Exact dimer ground states of a spin-(½, ½, ½, ½, 1) chain with two dimers and a lone spin per cell

Each cell n ∈ ℤ has spins aₙ, bₙ, cₙ, dₙ and fₙ of lengths ½, ½, ½, ½ and 1 (ħ = 1), in that order. With Tₙ = aₙ + bₙ and Uₙ = cₙ + dₙ,

H = D + λV, D = Σₙ [0.5 Tₙ² + 0.5 Uₙ²], V = Σₙ [fₙ·Tₙ₊₁ + cₙ·Tₙ + fₙ·Tₙ + fₙ·Uₙ].

Singlets on these dimers have energy 0. Bracket the range −λ₋ ≤ λ ≤ λ₊ in which no state is lower.

Bounds are rounded outwards (lower ones down, upper ones up), but values after ≈ are rounded to the nearest. Percentages come from the printed bounds.

If C is a spin, or a sum of spins, outside a dimer of total spin T, and has length at most ℓ, then −r T²/2 ≤ C·T ≤ ℓ T²/2, with r = 1 for ℓ = ½ and ℓ + 1 otherwise, the triplet being the worst case. H ≥ 0 as long as each dimer's term in D pays for its terms in λV.

For λ > 0, the terms of V, grouped by dimer, obey (fₙ₋₁ + cₙ + fₙ)·Tₙ ≥ −(7/2) Tₙ²/2 and fₙ·Uₙ ≥ −2 Uₙ²/2, so λ₊ ≥ 2/7. H is also the sum of the translates of

0.5 T₂² + 0.5 U₂² + λ[f₁·T₂ + c₂·T₂ + f₂·T₂ + f₂·U₂],

which on f₁…f₂ first turns negative at |λ| = 0.4322 for total spin 0, 0.3175 for 1, 0.6531 for 2 and 16.6368 for 3 (and no sooner for any other), so λ₊ ≥ 0.317.

Any state with ⟨λV⟩ < 0 wins once |λ| > ⟨D⟩/|⟨V⟩|. Trial states that gained little or nothing are left out. As a product state that repeats every two cells, couple a₁ with b₁ to a singlet, so that ⟨a₁·b₁⟩ = −3/4; likewise c₁ with d₁; likewise c₂ with d₂; couple f₁ with a₂ to total spin ½, pointing up, so that ⟨f₁·a₂⟩ = −1, ⟨fᶻ₁⟩ = 2/3 and ⟨aᶻ₂⟩ = −1/6; likewise f₂ with b₂, pointing up. Per cell this has ⟨D⟩ = 7/18 and ⟨V⟩ = −10/9, so λ₊ ≤ 7/20 ≈ 0.3500. The best state of a finite run, with singlets and unpolarized lone spins elsewhere, gives λ₊ ≤ 0.3175 on f₁…f₂ (total spin 1). Sharing each term among its copies in a cluster, equally or optimally, gives these lower bounds on λ₊:

best cluster tried of each length | equal shares | optimized | short of 0.3175 by | time
f₁…f₂ | 0.3174 | 0.3174 | 0.031% | 0.03 s

So 0.3174 ≤ λ₊ ≤ 0.3175. The lower bound comes from the row f₁…f₂, and the upper from the finite run f₁…f₂, by separate certificates that are not printed.

For λ < 0, the terms of −V, grouped by dimer, obey −(fₙ₋₁ + cₙ + fₙ)·Tₙ ≥ −(5/2) Tₙ²/2 and −fₙ·Uₙ ≥ −Uₙ²/2, so λ₋ ≥ 2/5. H is also the sum of the translates of

0.5 T₂² + 0.5 U₂² + λ[f₁·T₂ + c₂·T₂ + f₂·T₂ + f₂·U₂],

which on f₁…f₂ first turns negative at |λ| = 1.0000 for total spin 1, 0.7753 for 2, 0.4618 for 3 and 0.5714 for 4 (and no sooner for any other), so λ₋ ≥ 0.461.

As a product state that repeats every cell, couple c₁ with d₁ to a singlet, so that ⟨c₁·d₁⟩ = −3/4; point a₁, b₁, f₁ up. Per cell this has ⟨D⟩ = 1 and ⟨V⟩ = 2, so λ₋ ≤ 1/2. Finite runs give λ₋ ≤ 0.4618 on f₁…f₂ (total spin 3). Clusters give these lower bounds on λ₋:

best cluster tried of each length | equal shares | optimized | short of 0.4618 by | time
f₁…f₂ | 0.4617 | 0.4617 | 0.022% | 0.03 s

So 0.4617 ≤ λ₋ ≤ 0.4618. The lower bound comes from the row f₁…f₂, and the upper from the finite run f₁…f₂, by separate certificates that are not printed.